Squares of differential operators for a quartic dispersion

(a) On the line, with p = −i d/dx, let H = p⁴ − 4p² + 6x⁴ + (1/2)x². Enclose E₀, the infimum of ⟨H⟩.
(b) As in (a), with H = p⁴ − 4p² + 6x⁴ + 6x².

Bounds are rounded outwards (lower ones down, upper ones up). Gaps and percentages come from the rounded numbers as printed.

(a) H is real, so take ψ real. Products are reduced by parts: ∫fψψ′ = −½∫f′ψ², ∫fψ′ψ″ = −½∫f′ψ′² and ∫fψψ″ = ∫(½f″ψ² − fψ′²).

The squares
  ‖ψ″ + (25/12)ψ‖² = ⟨p⁴ − (25/6)p² + 625/144⟩
  6‖x²ψ − (1/9)ψ‖² = ⟨6x⁴ − (4/3)x² + 2/27⟩
  (1/6)‖ψ′ + 3xψ‖² = ⟨(1/6)p² + (3/2)x² − 1/2⟩
  (1/3)‖xψ‖² = ⟨(1/3)x²⟩
add up to ⟨H + 1691/432⟩, so E₀ ≥ −1691/432 > −3.92.

Mixing xψ′ into the squares does better:
  ‖ψ″ + (61/25)x²ψ + (11/5)xψ′ + (43/25)ψ‖² = ⟨p⁴ − (1/25)px²p − (141/25)p² + (3721/625)x⁴ − (4819/625)x² + 2534/625⟩
  (29/625)‖x²ψ + (20/29)xψ′ + (2/29)ψ‖² = ⟨(16/725)px²p + (29/625)x⁴ − (56/625)x² − 36/18125⟩
  (13/725)‖xψ′ + (10/13)ψ‖² = ⟨(13/725)px²p − 6/1885⟩
  (41/25)‖ψ′ + (92/41)xψ‖² = ⟨(41/25)p² + (8464/1025)x² − 92/25⟩
  (87/2050)‖xψ‖² = ⟨(87/2050)x²⟩
These add up to ⟨H + 24/65⟩, so E₀ ≥ −24/65 > −0.37.

The state e^(−x²) has ⟨p⁴⟩ = 3, ⟨p²⟩ = 1, ⟨x⁴⟩ = 3/16 and ⟨x²⟩ = 1/4, so E₀ ≤ 3 − 4 + 9/8 + 1/8 = 1/4 = 0.25.

The state (1 − x²/3)e^(−2x²/3) has ⟨p⁴⟩ = 524/153, ⟨p²⟩ = 58/51, ⟨x⁴⟩ = 171/1088 and ⟨x²⟩ = 31/136, so E₀ ≤ 524/153 − 232/51 + 513/544 + 31/272 = −329/4896 < −0.06.

So −0.37 ≤ E₀ ≤ −0.06, a gap of 8.1% of the height above the least value of H's Weyl symbol (3.83). Numerically (uncertified) E₀ ≈ −0.171. On the same scale the lower bounds −3.92 and −0.37 miss it by 98% and 5.2%, and the upper bounds 0.25 and −0.06 by 11% and 2.9%.

(b) The squares
  ‖ψ″ + (11/5)ψ‖² = ⟨p⁴ − (22/5)p² + 121/25⟩
  6‖x²ψ − (1/10)ψ‖² = ⟨6x⁴ − (6/5)x² + 3/50⟩
  (2/5)‖ψ′ + 4xψ‖² = ⟨(2/5)p² + (32/5)x² − 8/5⟩
  (4/5)‖xψ‖² = ⟨(4/5)x²⟩
add up to ⟨H + 33/10⟩, so E₀ ≥ −33/10 = −3.3.

Mixing xψ′ into the squares does better:
  ‖ψ″ + (39/16)x²ψ + (35/16)xψ′ + (31/16)ψ‖² = ⟨p⁴ − (23/256)px²p − (97/16)p² + (1521/256)x⁴ − (1677/256)x² + 281/64⟩
  (15/256)‖x²ψ + (11/15)xψ′ − (3/5)ψ‖² = ⟨(121/3840)px²p + (15/256)x⁴ − (51/256)x² + 3/64⟩
  (7/120)‖xψ′ + (9/14)ψ‖² = ⟨(7/120)px²p − 3/224⟩
  (33/16)‖ψ′ + (82/33)xψ‖² = ⟨(33/16)p² + (1681/132)x² − 41/8⟩
  (1/66)‖xψ‖² = ⟨(1/66)x²⟩
These add up to ⟨H − 157/224⟩, so E₀ ≥ 157/224 > 0.70.

The state e^(−x²) has ⟨p⁴⟩ = 3, ⟨p²⟩ = 1, ⟨x⁴⟩ = 3/16 and ⟨x²⟩ = 1/4, so E₀ ≤ 3 − 4 + 9/8 + 3/2 = 13/8 < 1.63.

The state (1 − x²/3)e^(−2x²/3) has ⟨p⁴⟩ = 524/153, ⟨p²⟩ = 58/51, ⟨x⁴⟩ = 171/1088 and ⟨x²⟩ = 31/136, so E₀ ≤ 524/153 − 232/51 + 513/544 + 93/68 = 5809/4896 < 1.19.

So 0.70 ≤ E₀ ≤ 1.19, a gap of 9.7% of the height above the least value of H's Weyl symbol (5.07). Numerically (uncertified) E₀ ≈ 1.066. On the same scale the lower bounds −3.30 and 0.70 miss it by 86% and 7.2%, and the upper bounds 1.63 and 1.19 by 11% and 2.4%.